The saturation field of the spin-(2, ½, ½) Heisenberg chain of linked triangles

Each cell n ∈ ℤ has spins aₙ, bₙ and cₙ of lengths 2, ½ and ½ (ħ = 1), and

H = H₀ − h Sᶻ_total, with H₀ = Σₙ [aₙ·bₙ + bₙ·cₙ + aₙ·cₙ − 0.25 cₙ·aₙ₊₁].

Bracket h_sat, the least h at which the polarized state is a ground state.

Upper bounds are rounded up.

The polarized state has ⟨H₀⟩ = 2 × 1 + 1/4 − 0.25 × 1 = 2 per cell. A magnon (one spin lowered by a step) of momentum k costs an eigenvalue of h + T, where the Hermitian matrix T has

T_aa = −0.875, T_bb = −2.5, T_cc = −2, T_ab = 1, T_ac = 1 − 0.25 e^(−ik), T_bc = 0.5.

With u = cos k, det(h + T) = (h − 3)(h² − 2.375h + 0.5u − 0.5). The largest root in h is the same at every k (a flat band). Below it a magnon lowers the energy, so h_sat ≥ h₁ = 3.

For each spin let ν = s − Sᶻ and β = S⁺/√(2s). Then, summing the quadratic form over sites, H = const + β†(h + T)β + V, with

V = Σₙ [ν(aₙ)ν(bₙ) + ν(bₙ)ν(cₙ) + ν(aₙ)ν(cₙ) − 0.25 ν(cₙ)ν(aₙ₊₁) + (h − 0.875) ν(aₙ)(ν(aₙ) − 1)/4].

At h = 3, with |A|² = A†A, β†(h + T)β = Σₙ [(1/2) |a⁺ₙ + b⁺ₙ + c⁺ₙ|² + (1/32) |4c⁺ₙ − a⁺ₙ₊₁|²]. Magnons attract through ν(cₙ)ν(aₙ₊₁), so h₁ might not suffice.

From above, H is the sum of the translates of

K = a₁·b₁ + b₁·c₁ + a₁·c₁ − (1/4) c₁·a₂ − h[(1/2) (aᶻ₁ + aᶻ₂) + bᶻ₁ + cᶻ₁],

whose polarized state lies below all its states with 1, 2, 3 and 4 magnons beyond h ≈ 3.909, 3.250, 2.696 and 2.297 respectively (no larger number needs more than the highest of these), so h_sat ≤ 3.909. Adding to K the best terms that cancel between translates gives 3.00001.

So 3 ≤ h_sat ≤ 3.00001, which is within 0.00001 of h₁. The upper bound comes from K with the best terms added, by a separate certificate that is not printed.

With coupling g on cₙ·aₙ₊₁, the cluster a₁…c₂ confirms each h₁ as h_sat to 0.00001:

g | h₁ | reached at
each of −0.125, −0.375, −0.5, −0.75 and −1 | 3 | every k